Testing the textbook uncertainty estimate for a Coulomb-plus-quadratic potential in two dimensions

(a) A particle in two dimensions has H = −∇² + V with V = r²/4 − 2/r (ħ²/2m = 1). E₀ is its lowest energy with angular momentum ℓ = 3. The kinetic energy here is at least 16/⟨r²⟩. Let C be the minimum over s > 0 of F = 16/s² + V(s). Prove or refute the claim E₀ ≥ C.
(b) As in (a), with V = r²/2 − 2/r.
(c) As in (a), with V = 2r² − 2/r.

Bounds, including those on C, are rounded outwards (lower ones down, upper ones up). Gaps and percentages come from the rounded numbers as printed.

(a) Writing ψ = r³e^(3iθ)f(r) makes f a radial function in 8 dimensions, with ∇²f = f″ + 7f′/r and weight r⁷.

Jensen's inequality would settle it if V were convex in r², but −2/r is concave in it. Here F = s²/4 − 2/s + 16/s², and
  s²(F − 131/40) = s⁴/4 − 131s²/40 − 2s + 16 = (1/4)(s² − 29/4)² + (7/20)(s − 20/7)² + 1/448 ≥ 0
while F(8/3) = 16/9 − 3/4 + 9/4 = 59/18 < 3.278. So C is at most that, and at least 131/40 = 3.275.

The state f = e^(−a²r²/2) has ⟨rⁿ⁺²⟩/⟨rⁿ⟩ = (n + 8)/(2a²) and ⟨r⟩ = 35√π/(32a), and kinetic energy 4a². So ⟨H⟩ = 4a² + 1/a² − 5√π·a/8, which has a minimum near a = 0.744, and a = 3/4 gives E₀ ≤ 9/4 + 16/9 − 15√π/32 = 145/36 − 15√π/32 < 3.197. That is less than C, so the claim is false.

A valid lower bound. For real W(r), integrating ‖f′ + Wf‖² by parts gives H = A†A + U, with A = d/dr + W and U = V + div W − W², where div W = W′ + 7W/r (it is enough to treat f that vanish near r = 0). As A†A ≥ 0, E₀ ≥ inf U, and a number lies under U if the difference can be written with no negative term. With W = br + a, U = (1/4 − b²)r² − 2abr + 8b − a² + (7a − 2)/r, and inf U is largest near a = 0.286 and b = 0.450. For W = 9r/20 + 2/7,
  div W = 18/5 + 2/r and W² = 81r²/400 + 9r/35 + 4/49
  U = 19r²/400 − 9r/35 + 862/245
  U − 19/6 = 19r²/400 − 9r/35 + 517/1470 = (19/400)(r − 360/133)² + 103/27930 ≥ 0
so E₀ ≥ 19/6 > 3.166.

So 3.166 ≤ E₀ ≤ 3.197, a gap of 1.4% of the kinetic energy (2.22). Numerically (uncertified) E₀ ≈ 3.1933. On the same scale the lower bound misses it by 1.2%, and the upper by 0.17%. C ≈ 3.2765 lies above the numerical E₀ by 3.7% of that scale.

(b) Jensen's inequality would settle it if V were convex in r², but −2/r is concave in it. Here F = s²/2 − 2/s + 16/s², and
  s²(F − 959/200) = s⁴/2 − 959s²/200 − 2s + 16 = (1/2)(s² − 26/5)² + (81/200)(s − 200/81)² + 22/2025 ≥ 0
while F(7/3) = 49/18 − 6/7 + 144/49 = 4237/882 < 4.804. So C is at most that, and at least 959/200 = 4.795.

The state f = e^(−a²r²/2) has ⟨rⁿ⁺²⟩/⟨rⁿ⟩ = (n + 8)/(2a²) and ⟨r⟩ = 35√π/(32a), and kinetic energy 4a². So ⟨H⟩ = 4a² + 2/a² − 5√π·a/8, which has a minimum near a = 0.878, and a = 5/6 gives E₀ ≤ 25/9 + 72/25 − 25√π/48 < 4.735. That is less than C, so the claim is false.

A valid lower bound. With W = br + a, U = (1/2 − b²)r² − 2abr + 8b − a² + (7a − 2)/r, and inf U is largest near a = 0.286 and b = 0.647. For W = 13r/20 + 2/7,
  div W = 26/5 + 2/r and W² = 169r²/400 + 13r/35 + 4/49
  U = 31r²/400 − 13r/35 + 1254/245
  U − 467/100 = 31r²/400 − 13r/35 + 2197/4900 = (1/13)(r − 169/70)² + 3r²/5200 ≥ 0
so E₀ ≥ 467/100 = 4.67.

So 4.670 ≤ E₀ ≤ 4.735, a gap of 2.1% of the kinetic energy (3.09). Numerically (uncertified) E₀ ≈ 4.7022. On the same scale the lower bound misses it by 1.0%, and the upper by 1.1%. C ≈ 4.7997 lies above the numerical E₀ by 3.2% of that scale.

(c) Jensen's inequality would settle it if V were convex in r², but −2/r is concave in it. Here F = 2s² − 2/s + 16/s², and
  s²(F − 101/10) = 2s⁴ − 101s²/10 − 2s + 16 = 2(s² − 8/3)² + (9/16)(s − 16/9)² + s²/240 ≥ 0
while F(18/11) = 648/121 − 11/9 + 484/81 = 99073/9801 < 10.109. So C is at most that, and at least 101/10 = 10.1.

The state f = e^(−a²r²/2) has ⟨rⁿ⁺²⟩/⟨rⁿ⟩ = (n + 8)/(2a²) and ⟨r⟩ = 35√π/(32a), and kinetic energy 4a². So ⟨H⟩ = 4a² + 8/a² − 5√π·a/8, which has a minimum near a = 1.23, and a = 5/4 gives E₀ ≤ 25/4 + 128/25 − 25√π/32 < 9.986. That is less than C, so the claim is false.

A valid lower bound. With W = br + a, U = (2 − b²)r² − 2abr + 8b − a² + (7a − 2)/r, and inf U is largest near a = 0.286 and b = 1.33. For W = 4r/3 + 2/7,
  div W = 32/3 + 2/r and W² = 16r²/9 + 16r/21 + 4/49
  U = 2r²/9 − 16r/21 + 1556/147
  U − 1460/147 = 2r²/9 − 16r/21 + 32/49 = (2/9)(r − 12/7)² ≥ 0
so E₀ ≥ 1460/147 > 9.931.

So 9.931 ≤ E₀ ≤ 9.986, a gap of 0.92% of the kinetic energy (6.01). Numerically (uncertified) E₀ ≈ 9.9735. On the same scale the lower bound misses it by 0.71%, and the upper by 0.21%. C ≈ 10.1085 lies above the numerical E₀ by 2.2% of that scale.